BC₃²²⁺ as a butterfly: a lower bound from the local energy, built term by term

An electron moves around these fixed nuclei, with positions (x, y, z) in bohr:
  1: charge 5 at (0, 0.179, −0.08)
  2: charge 6 at (0, −0.141, −0.08)
  3: charge 6 at (0.24, 0.019, 0.064)
  4: charge 6 at (−0.24, 0.019, 0.064)
E is the ground-state energy. In atomic units, without the constant repulsion between the nuclei, H = −∇²/2 + V, where V is the sum over the nuclei of −(charge)/(distance from the nucleus). Write Δ for ∇².
A variational calculation with many Gaussians gives E ≈ −77.97 (computed). The task is to prove a lower bound without a basis set.

Terms that are alike share a coefficient, and are written as sums:
  Σ is over all the nuclei
  Σ_A is over nucleus 1
  Σ_B is over nucleus 2
  Σ_C is over nuclei 3 and 4
  Σ_K is over the pair (1, 2), 0.32 apart
  Σ_L is over the pairs (1, 3) and (1, 4), 0.32 apart
  Σ_M is over the pairs (2, 3) and (2, 4), 0.32 apart
Inside a sum, a is the electron's distance from the first nucleus and b from the second. So |∇a| = 1 and Δa = 2/a, and c = ∇a·∇b is the cosine of the angle between the directions to the two nuclei. Also r² = x² + y² + z².

The local energy of φ = exp(−S) is
  W = Hφ/φ = V + ΔS/2 − |∇S|²/2.
For any state ψ, integration by parts gives ⟨ψ|H − W|ψ⟩ = ∫|∇ψ − ψ∇φ/φ|²/2 ≥ 0, so E ≥ inf W (Barta's inequality). Here S must be finite inside the region. It may have cusps, but no kink across a surface, which would add a delta function to W. W is concave in the coefficients of S, so optimizing them is a convex problem with one constraint for each configuration, and only a few constraints are active. Adding a multiple of f to S changes W at the rate Δf/2 − ∇S·∇f. It can raise the best bound by at most its coefficient times the sum of these rates, weighted by the active constraints' Lagrange multipliers. Limits are for ε → 0⁺. Where W diverges, the constraint is that its leading coefficient is not negative, and the rates are those of that coefficient. The rates use the printed coefficients. Multipliers and optimized values are only computed. The multipliers add up to 1, apart from those where W diverges, and negligible ones are left out. “Proved” means that W ≥ the bound was verified for all configurations by interval arithmetic on boxes, with 1/r as a coordinate far away, and with each pole bounded through its coefficient. Proved bounds are rounded down, and the gaps and their percentages come from the bounds and E as printed.

Start with S = α Σ_A(a) + β Σ_B(a) + γ Σ_C(a), a product of orbitals on all the nuclei. W's poles at the nuclei must not be negative, so α ≥ 5, β ≥ 6 and γ ≥ 6. But far away all the ∇a are parallel, so |∇S|² tends to at least 529, and the best bound is only −529/2. S needs each cusp only near its own nucleus.

Each new term comes from a scan of simple ones, with additive constants sized from the variational calculation. Every candidate in turn is added, with all the coefficients roughly optimized, and one is picked by how close its bound comes to the computed E, with a penalty for a long formula. The other candidates shown are sampled afterwards, favouring those that gain, but leaving out any that beat it or nearly tie. Pairs of the candidates shown are tried too, though some may be skipped. A pair is kept only if it looks clearly better than those tried that include the term picked and have no tiny coefficient. The search also tries dropping a term that it added earlier, or changing any additive constant in it. These tries are reported only when they are adopted.

Round 1. About 320 candidates are tried for a term δf, including these:
  f = ln(Σ(1/(0.3 + a))), for which, with m for the sum, ∇m = Σ((−1/(0.3 + a)²)∇a), Δm = Σ(2/(0.3 + a)³ − 2/(a(0.3 + a)²)) and Δf = Δm/m − |∇m|²/m².
  f = ln(Σ(exp(−6a))), for which, with m for the sum, ∇m = Σ((−6 exp(−6a))∇a), Δm = Σ((36 − 12/a) exp(−6a)) and Δf = Δm/m − |∇m|²/m².
  f = Σ_A(√(0.1 + a²)), Δf = Σ_A(3/√(0.1 + a²) − a²/((0.1 + a²)√(0.1 + a²))).
  f = Σ_L(ln(a² + b²)), Δf = Σ_L(12/(a² + b²) − 4a²/(a² + b²)² − 4b²/(a² + b²)² − 8abc/(a² + b²)²).
  f = Σ_K(1/(0.1 + ab)), Δf = Σ_K(−2a/(b(0.1 + ab)²) − 2b/(a(0.1 + ab)²) − 2c/(0.1 + ab)² + 2a²/(0.1 + ab)³ + 2b²/(0.1 + ab)³ + 4abc/(0.1 + ab)³).
  f = Σ_L(a/(a + b)), Δf = Σ_L(2/(a(a + b)) − 2(2 + c)/(a + b)² − 2a/(b(a + b)²) + 4a(1 + c)/(a + b)³).
  f = Σ_M(1/(a² + b²)), Δf = Σ_M(−12/(a² + b²)² + 8a²/(a² + b²)³ + 8b²/(a² + b²)³ + 16abc/(a² + b²)³).
With all the coefficients optimized again:
  f | best δ | bound
  ln(Σ(1/(0.3 + a))) | −6.6 | −88.0
  ln(Σ(exp(−6a))) | −1.2 | −80.7
  Σ_A(√(0.1 + a²)) | −4.8 | −193.0
  Σ_L(ln(a² + b²)) | no gain (meaning under about 1% of what is left to gain)
  Σ_K(1/(0.1 + ab)) | −0.35 | −126.5
  Σ_L(a/(a + b)) | no gain
  Σ_M(1/(a² + b²)) | no gain
Keep ln(Σ(exp(−6a))), so that S = α Σ_A(a) + β Σ_B(a) + γ Σ_C(a) + δ ln(Σ(exp(−6a))).
With δ = −1.22, γ = 0.75, β = 1.3 and α = 0.5, E ≥ −80.8 is proved, which leaves a gap of 2.8 to the computed E.
At the optimum, the active constraints are:
  (1) (0.003, −0.065, −0.194), 0.14 from nucleus 2: multiplier 0.43
  (2) (0, 0.02, 0.06), 0.21 from nuclei 1 and 2: multiplier 0.35
  (3) (0.293, 0.039, 0.078), 0.058 from nucleus 3: multiplier 0.16
  (4) (0, −0.19, −0.15), 0.085 from nucleus 2: multiplier 0.06

Round 2. About 280 candidates are tried for a term ηf, including these:
  f = Σ_M(1/(a + b)), Δf = Σ_M(−2/(a(a + b)²) − 2/(b(a + b)²) + 4(1 + c)/(a + b)³).
  f = Σ_A(ln(0.01 + a²)), Δf = Σ_A(6/(0.01 + a²) − 4a²/(0.01 + a²)²).
  f = Σ_L(b/(0.2 + a)), Δf = Σ_L(2/(b(0.2 + a)) − 2b/(a(0.2 + a)²) − 2c/(0.2 + a)² + 2b/(0.2 + a)³).
  f = Σ_A(ln(0.1 + a²)), Δf = Σ_A(6/(0.1 + a²) − 4a²/(0.1 + a²)²).
With all the coefficients optimized again:
  f | rates at (1), (2), (3), (4) | weighted sum | best η | bound
  Σ_M(1/(a + b)) | 60, −16, 70, 93 | 37 | 0.024 | −80.15
  Σ_A(ln(0.01 + a²)) | −5.7, 9.5, −32, −31 | −6.1 | −0.048 | −80.51
  Σ_L(b/(0.2 + a)) | −10, 20, 7.1, −5.0 | 3.5 | 0.048 | −80.62
  Σ_A(ln(0.1 + a²)) | 2.6, 11, −17, −17 | 1.2 | 0.18 | −80.57
Keep Σ_M(1/(a + b)), so that S = α Σ_A(a) + β Σ_B(a) + γ Σ_C(a) + δ ln(Σ(exp(−6a))) + η Σ_M(1/(a + b)).
With η = 0.024, δ = −1.21, γ = 0.93, β = 1.42 and α = 0.44, E ≥ −80.2 is proved, which leaves a gap of 2.2.
At the optimum, the active constraints are:
  (1) (0.32, 0.05, 0.08), 0.087 from nucleus 3: multiplier 0.34
  (2) (0.07, −0.04, −0.2), 0.17 from nucleus 2: multiplier 0.25
  (3) (0, −0.025, −0.005), 0.14 from nucleus 2: multiplier 0.23
  (4) (0.05, −0.03, −0.03), 0.13 from nucleus 2: multiplier 0.18

Round 3. About 280 candidates are tried for a term ζf, including these:
  f = ln(Σ_A(exp(−12a)) + 1.5 Σ_B(exp(−12a)) + Σ_C(exp(−12a))).
  f = ln(Σ_A(exp(−12a)) + 0.5 Σ_B(exp(−12a)) + Σ_C(exp(−12a))).
  f = ln(Σ(1/(0.3 + a)²)), for which, with m for the sum, ∇m = Σ((−2/(0.3 + a)³)∇a), Δm = Σ(6/(0.3 + a)⁴ − 4/(a(0.3 + a)³)) and Δf = Δm/m − |∇m|²/m².
  f = Σ_M(ln(a² + b²)), Δf = Σ_M(12/(a² + b²) − 4a²/(a² + b²)² − 4b²/(a² + b²)² − 8abc/(a² + b²)²).
  f = Σ_K(b/(0.2 + a)), Δf = Σ_K(2/(b(0.2 + a)) − 2b/(a(0.2 + a)²) − 2c/(0.2 + a)² + 2b/(0.2 + a)³).
With all the coefficients optimized again:
  f | rates at (1), (2), (3), (4) | weighted sum | best ζ | bound
  ln(Σ_A(exp(−12a)) + 1.5 Σ_B(exp(−12a)) + Σ_C(exp(−12a))) | −7.9, 32, −9.3, −14 | 0.66 | no gain
  ln(Σ_A(exp(−12a)) + 0.5 Σ_B(exp(−12a)) + Σ_C(exp(−12a))) | −10, 45, 9.3, 5.6 | 11 | 0.088 | −79.54
  ln(Σ(1/(0.3 + a)²)) | 11, 9.9, −8.3, −9.3 | 2.6 | 0.070 | −80.02
  Σ_M(ln(a² + b²)) | −73, −32, 110, 110 | 12 | 0.012 | −80.04
  Σ_K(b/(0.2 + a)) | −5.9, 1.8, 16, 17 | 5.2 | 0.069 | −79.89
Keep ln(Σ_A(exp(−12a)) + 0.5 Σ_B(exp(−12a)) + Σ_C(exp(−12a))), so that S = α Σ_A(a) + β Σ_B(a) + γ Σ_C(a) + δ ln(Σ(exp(−6a))) + η Σ_M(1/(a + b)) + ζ ln(Σ_A(exp(−12a)) + 0.5 Σ_B(exp(−12a)) + Σ_C(exp(−12a))).
With ζ = 0.09, η = 0.021, δ = −1.5, γ = 0.65, β = 1.17 and α = 0.42, E ≥ −79.57 is proved, which leaves a gap of 1.6.
At the optimum, the active constraints are:
  (1) (0, 0.23, 0.06), 0.15 from nucleus 1: multiplier 0.38
  (2) (0, −0.16, −0.18), 0.10 from nucleus 2: multiplier 0.2
  (3) (0, −0.1, −0.02), 0.073 from nucleus 2: multiplier 0.17
  (4) (0, 0, 0.02), 0.17 from nucleus 2: multiplier 0.15
  (5) (0.302, 0.062, 0.071), 0.076 from nucleus 3: multiplier 0.1

Round 4. About 280 candidates are tried for a term κf, including these:
  f = ln(Σ_A(exp(−6a)) + Σ_B(exp(−6a)) + 30 Σ_C(exp(−6a))).
  f = Σ_L(ab/(0.05 + a + b)), Δf = Σ_L(2a/(b(0.05 + a + b)) + 2b/(a(0.05 + a + b)) + 2c/(0.05 + a + b) − 2a(2 + c)/(0.05 + a + b)² − 2b(2 + c)/(0.05 + a + b)² + 4ab(1 + c)/(0.05 + a + b)³).
  f = Σ_L(a/(0.05 + b)), Δf = Σ_L(2/(a(0.05 + b)) − 2a/(b(0.05 + b)²) − 2c/(0.05 + b)² + 2a/(0.05 + b)³).
  f = Σ_L(ab/(a + b)), Δf = Σ_L(2a/(b(a + b)) + 2b/(a(a + b)) + 2c/(a + b) − 2a(2 + c)/(a + b)² − 2b(2 + c)/(a + b)² + 4ab(1 + c)/(a + b)³).
  f = Σ_L(a/(0.5 + b)), Δf = Σ_L(2/(a(0.5 + b)) − 2a/(b(0.5 + b)²) − 2c/(0.5 + b)² + 2a/(0.5 + b)³).
  f = Σ_L(b/(0.2 + a)).
  f = Σ_M(ln(a² + b²)).
With all the coefficients optimized again:
  f | rates at (1), (2), (3), (4), (5) | weighted sum | best κ | bound
  ln(Σ_A(exp(−6a)) + Σ_B(exp(−6a)) + 30 Σ_C(exp(−6a))) | 16, 30, −14, −9.7, −17 | 6.5 | 0.017 | −79.46
  Σ_L(ab/(0.05 + a + b)) | −1.8, −4.3, 2.4, 2.2, −1.7 | −0.98 | −0.29 | −79.31
  Σ_L(a/(0.05 + b)) | 5.9, 3.0, 1.2, 22, 31 | 9.4 | no gain
  Σ_L(ab/(a + b)) | −2.0, −4.3, 2.3, 2.0, −1.8 | −1.1 | −0.25 | −79.33
  Σ_L(a/(0.5 + b)) | 0.82, −4.1, 2.2, 8.6, −13 | −0.14 | no gain
  Σ_L(b/(0.2 + a)) | 5.0, −7.0, 14, 18, 0.87 | 5.7 | 0.052 | −79.29
  Σ_M(ln(a² + b²)) | −44.4, −48.3, 109, 87.7, −68.5 | −1.7 | no gain
Keep Σ_L(b/(0.2 + a)), so that S = α Σ_A(a) + β Σ_B(a) + γ Σ_C(a) + δ ln(Σ(exp(−6a))) + η Σ_M(1/(a + b)) + ζ ln(Σ_A(exp(−12a)) + 0.5 Σ_B(exp(−12a)) + Σ_C(exp(−12a))) + κ Σ_L(b/(0.2 + a)).
With κ = 0.05, ζ = 0.1, η = 0.02, δ = −1.55, γ = 0.5, β = 1.13 and α = 0.5, E ≥ −79.36 is proved, which leaves a gap of 1.4.
At the optimum, the active constraints are:
  (1) (0, 0.224, 0.063), 0.15 from nucleus 1: multiplier 0.37
  (2) (0, −0.099, 0.006), 0.096 from nucleus 2: multiplier 0.33
  (3) (0, −0.14, −0.19), 0.11 from nucleus 2: multiplier 0.19
  (4) (0.3, 0.08, 0.07), 0.086 from nucleus 3: multiplier 0.11
  (5) (ε, 0.179, −0.08), on nucleus 1: εW → α − 4.18δ − 11.4ζ − 16.1κ − 5 (to three digits), multiplier 0.33

Round 5. About 270 candidates are tried for a term νf, including these:
  f = Σ_L(1/(0.1 + ab)), Δf = Σ_L(−2a/(b(0.1 + ab)²) − 2b/(a(0.1 + ab)²) − 2c/(0.1 + ab)² + 2a²/(0.1 + ab)³ + 2b²/(0.1 + ab)³ + 4abc/(0.1 + ab)³).
  f = y/(0.1 + r²)², Δf = 24r²y/(0.1 + r²)⁴ − 20y/(0.1 + r²)³.
  f = z²/(0.01 + r²), Δf = 2/(0.01 + r²) − 14z²/(0.01 + r²)² + 8r²z²/(0.01 + r²)³.
  f = Σ_C(1/(0.01 + a²)), Δf = Σ_C(8a²/(0.01 + a²)³ − 6/(0.01 + a²)²).
  f = ln(Σ(1/(0.3 + a))).
  f = Σ_L(a/(0.5 + b)).
With all the coefficients optimized again:
  f | rates at (1), (2), (3), (4), (5) | weighted sum | best ν | bound
  Σ_L(1/(0.1 + ab)) | 67, −39, 130, 85, −64 | 25 | 0.0061 | −79.21
  y/(0.1 + r²)² | −210, 720, 36, −45, 0 | 160 | 0.00095 | −79.22
  z²/(0.01 + r²) | 6.2, 48, −30, 7.6, 0 | 13 | 0.0015 | −79.28
  Σ_C(1/(0.01 + a²)) | 520, 93, 470, 1100, 0 | 430 | 0.000098 | −79.27
  ln(Σ(1/(0.3 + a))) | 4.2, −5.9, 5.0, 4.8, −1.4 | 0.62 | 0.43 | −79.06
  Σ_L(a/(0.5 + b)) | 1.4, −0.80, −2.5, −9.5, 2.4 | −0.47 | −0.079 | −79.27
Keep ln(Σ(1/(0.3 + a))), so that S = α Σ_A(a) + β Σ_B(a) + γ Σ_C(a) + δ ln(Σ(exp(−6a))) + η Σ_M(1/(a + b)) + ζ ln(Σ_A(exp(−12a)) + 0.5 Σ_B(exp(−12a)) + Σ_C(exp(−12a))) + κ Σ_L(b/(0.2 + a)) + ν ln(Σ(1/(0.3 + a))).
With ν = 0.4, κ = 0.04, ζ = 0.1, η = 0.018, δ = −1.62, γ = 0.6, β = 1.19 and α = 0.58, E ≥ −79.11 is proved, which leaves a gap of 1.1.
At the optimum, the active constraints with the largest multipliers, apart from those where W diverges, are:
  (1) (0, −0.15, −0.21), 0.13 from nucleus 2: multiplier 0.38
  (2) (0, 0.23, 0.08), 0.17 from nucleus 1: multiplier 0.28
  (3) (0, −0.01, 0.03), 0.17 from nucleus 2: multiplier 0.17
  (4) (0.13, −0.02, 0.02), 0.12 from nucleus 3: multiplier 0.17

Round 6. About 270 candidates are tried for a term τf, including these:
  f = Σ_C(ln(0.05 + a)), Δf = Σ_C(2/(a(0.05 + a)) − 1/(0.05 + a)²).
  f = Σ_K(a/(0.5 + b)), Δf = Σ_K(2/(a(0.5 + b)) − 2a/(b(0.5 + b)²) − 2c/(0.5 + b)² + 2a/(0.5 + b)³).
  f = Σ_K(ln(a + b)), Δf = Σ_K(2/(a(a + b)) + 2/(b(a + b)) − 2(1 + c)/(a + b)²).
  f = y²/(0.01 + r²), Δf = 2/(0.01 + r²) − 14y²/(0.01 + r²)² + 8r²y²/(0.01 + r²)³.
  f = Σ_A(1/(0.03 + a²)), Δf = Σ_A(8a²/(0.03 + a²)³ − 6/(0.03 + a²)²).
  f = ln(Σ_A(exp(−12a)) + 30 Σ_B(exp(−12a)) + Σ_C(exp(−12a))).
  f = ln(Σ(1/(0.02 + a²))), for which, with m for the sum, ∇m = Σ((−2a/(0.02 + a²)²)∇a), Δm = Σ(8a²/(0.02 + a²)³ − 6/(0.02 + a²)²) and Δf = Δm/m − |∇m|²/m².
With all the coefficients optimized again:
  f | best τ | bound
  Σ_C(ln(0.05 + a)) | 0.0024 | −79.04
  Σ_K(a/(0.5 + b)) | no gain
  Σ_K(ln(a + b)) | −0.028 | −78.99
  y²/(0.01 + r²) | no gain
  Σ_A(1/(0.03 + a²)) | 0.0011 | −78.92
  ln(Σ_A(exp(−12a)) + 30 Σ_B(exp(−12a)) + Σ_C(exp(−12a))) | −0.014 | −79.01
  ln(Σ(1/(0.02 + a²))) | 0.036 | −78.83
Keep ln(Σ(1/(0.02 + a²))), so that S = α Σ_A(a) + β Σ_B(a) + γ Σ_C(a) + δ ln(Σ(exp(−6a))) + η Σ_M(1/(a + b)) + ζ ln(Σ_A(exp(−12a)) + 0.5 Σ_B(exp(−12a)) + Σ_C(exp(−12a))) + κ Σ_L(b/(0.2 + a)) + ν ln(Σ(1/(0.3 + a))) + τ ln(Σ(1/(0.02 + a²))).
With τ = 0.036, ν = 0.9, κ = 0.037, ζ = 0.104, η = 0.012, δ = −1.763, γ = 0.665, β = 1.257 and α = 0.64, E ≥ −78.84 is proved, which leaves a gap of 0.87.

In all, S = 0.64 Σ_A(a) + 1.257 Σ_B(a) + 0.665 Σ_C(a) − 1.763 ln(Σ(exp(−6a))) + 0.012 Σ_M(1/(a + b)) + 0.104 ln(Σ_A(exp(−12a)) + 0.5 Σ_B(exp(−12a)) + Σ_C(exp(−12a))) + 0.037 Σ_L(b/(0.2 + a)) + 0.9 ln(Σ(1/(0.3 + a))) + 0.036 ln(Σ(1/(0.02 + a²)))
gives E ≥ −78.84. The gap is 1.1% of the binding energy, −E.